Is there a complete gap above band 1 of a centred rectangular lattice with plane group cm?

An atom in the infinite continuum has H = −∇² + V with

V = cos x cos y + 0.8 cos 2y + 0.8 sin 2y.

The coordinates are the phases bᵢ·r of the conventional cell's reciprocal basis, so ∇² = ∂x² + 0.75∂y², with energies in units of ħ²b₁²/2m. Reciprocal vectors G = (h, j) have integer entries with h + j even, and |G|² = h² + 0.75j². Bound Δ = min E₂(k) − max E₁(k), over the whole Brillouin zone of the primitive cell.

Bounds are rounded outwards (lower ones down, upper ones up), and squared distances are rounded up. Percentages and bounds on Δ come from the printed numbers, unless marked “before rounding” or “by slope”.

Term by term V ≥ −(1×1 + 0.8×1 + 0.8×1) = −2.6, and subdividing the cell proves V ≥ v = −1.61. Treated as separate oscillators (uncertified), the wells give Δ ≈ 1.1.

well at (in units of π) | per primitive cell | V | curvatures κ | quanta √(2κ) | lowest level
(0, 0.69) | 1 | −1.60 | 0.550, 3.57 | 1.05, 2.67 | 0.26

Symmetry and time reversal leave 1/4 of the zone, a quadrilateral with corners Γ = (0, 0), (0, 1), (7/8, 0) and (1/8, 1), where |k|² ≤ 49/64. Plane waves up to a cutoff give upper bounds. On the rest H(k) ≥ d(G) = (|G| − |k|max)² − 1.61. If every d exceeds 1.2, subtracting Σ V|G⟩⟨G|V/(d − 1.2) over them (Schur) gives a lower matrix, whose levels below 1.2 are lower bounds at every k. Where a coarse search puts the edges, the two matrices give:

G² up to | waves | least d | E₁ at (7/8, 0) | E₂ at (1/2, 1/2)
4 | 9 | (√7 − 0.875)² − 1.61 ≈ 1.5 | [−1.010, 0.098] | [0.081, 0.335]
12 | 23 | (√15.75 − 0.875)² − 1.61 ≈ 8.0 | [0.03682, 0.03754] | [0.29664, 0.29706]
27 | 47 | (√27.75 − 0.875)² − 1.61 ≈ 17.7 | [0.037157, 0.037159] | [0.296807, 0.296809]

With 47 waves, the symmetry points and corners show that Δ ≤ 0.297 − 0.037 = 0.26:

k | levels for V = 0 | E₁ | E₂
Γ | 0, 7/4 (×4) | [−0.295, −0.294] | [1.101, 1.102]
(1/2, 1/2) | 7/16 (×2) | [−0.050, −0.049] | [0.296, 0.297]
(0, 1) | 3/4 (×2) | [0.031, 0.032] | [0.627, 0.628]
(7/8, 0) | 0.77 (×3) | [0.037, 0.038] | [0.504, 0.505]

In between, use that H(k) − |k|² is affine in k. Cut the domain into six cells and freeze the lowest state of each centre. Its energy is at least E₁ and convex in k, so the corners prove E₁ ≤ 0.188:

corners | top Ritz value there
Γ, (0, 1), (1/8, 1) | −0.090, 0.176, 0.188
Γ, (7/16, 0), (1/2, 1/2) | −0.266, −0.120, 0.076
Γ, (1/2, 1/2), (1/16, 1/2) | −0.256, 0.066, −0.151
(1/16, 1/2), (1/2, 1/2), (1/8, 1) | −0.112, 0.028, 0.171
(7/16, 0), (11/16, 1/4), (1/2, 1/2) | −0.055, 0.048, −0.006
(7/16, 0), (7/8, 0), (11/16, 1/4) | −0.007, 0.148, 0.034

For E₂, cut the domain afresh, and in each cell add to the lower matrix a large multiple of the projector on the centre's lowest state. That has rank one, so the least eigenvalue μ is still at most E₂. For any point c, μ − |k − c|² is concave in k, so its least value at the corners bounds the whole cell. With rounded entries this gives E₂ ≥ 0.206, as the worst cell keeps the better bound that the same test gave on a larger cell, from which it was cut:

corners | μ there | c | squared distance to c | least difference | bound kept from a larger cell
Γ, (0, 1), (1/8, 1) | 1.088, 0.567, 0.466 | (0.11, 0.91) | 0.634, 0.019, 0.007 | 0.454 | –
Γ, (7/16, 0), (1/4, 1/4) | 1.100, 0.448, 0.610 | (7/16, 0) | 0.192, 0, 0.083 | 0.448 | –
Γ, (1/2, 1/2), (1/16, 1/2) | 1.096, 0.193, 0.765 | (1/2, 1/2) | 0.438, 0, 0.192 | 0.193 | 0.206 on Γ, (1/2, 1/2), (1/8, 1)
(1/16, 1/2), (1/2, 1/2), (1/8, 1) | 0.734, 0.241, 0.465 | (0.44, 0.58) | 0.148, 0.009, 0.232 | 0.232 | –
(1/4, 1/4), (7/16, 0), (1/2, 1/2) | 0.603, 0.453, 0.226 | (1/2, 1/2) | 0.110, 0.192, 0 | 0.226 | –
(7/16, 0), (7/8, 0), (1/2, 1/2) | 0.393, 0.352, 0.284 | (0.65, 0.3) | 0.113, 0.119, 0.053 | 0.231 | –

Conversely, E₁ ≥ 0.0411247 at about (0.790, 0), found by the bisection below, and E₂ ≤ 0.2968085 at (1/2, 1/2), so Δ ≤ 0.2556838. The slack is the distance to that, as a share of its size. Now bisect the worst cell repeatedly, each half keeping its parent's bound if that is better. Here the corner values and distances aren't rounded. For comparison, the last column uses only that √(E + 1.61) has slope at most 1 in k, with at least as many cells.

cells | max E₁ ≤ | min E₂ ≥ | Δ ≥ | slack | time | Δ ≥, by slope
2 + 2 | 0.402 | −0.019 | −0.421 | 265% | 9 ms | −2.644
6 + 6 | 0.188 | 0.206 | 0.018 | 93% | 41 ms | −1.499
24 + 24 | 0.062 | 0.287 | 0.225 | 12% | 0.2 s | −0.471
100 + 100 | 0.0411291 | 0.2968049 | 0.2556758 | 0.0031% | 0.8 s | −0.005

So 0.2556758 ≤ Δ ≤ 0.2556838, and the gap is complete. Before rounding, the cutoff's uncertainty in the two levels behind the upper bound makes up 15% of this interval. Discarding the cells whose bounds rule them out puts the maximum within 0.012 of (0.79, 0) and the minimum within 0.009 of (1/2, 1/2), up to symmetry, so the gap is indirect. The symmetry points and corners alone overestimate Δ by at least 0.296 − 0.038 − 0.2557 = 0.0023. The oscillator estimate is about 4.3 times the gap.

The same proof at other depths gives:

V scaled by | max E₁ | min E₂ | Δ
0.25 | [0.607, 0.608] | [0.468, 0.470] | [−0.140, −0.137]
0.5 | [0.432, 0.433] | [0.446, 0.447] | [0.013, 0.015]
0.75 | [0.242, 0.243] | [0.385, 0.386] | [0.142, 0.144]
1 | [0.0411247, 0.0411291] | [0.2968049, 0.2968085] | [0.2556758, 0.2556838]

The gap opens between 0.25 and 0.5 times this depth.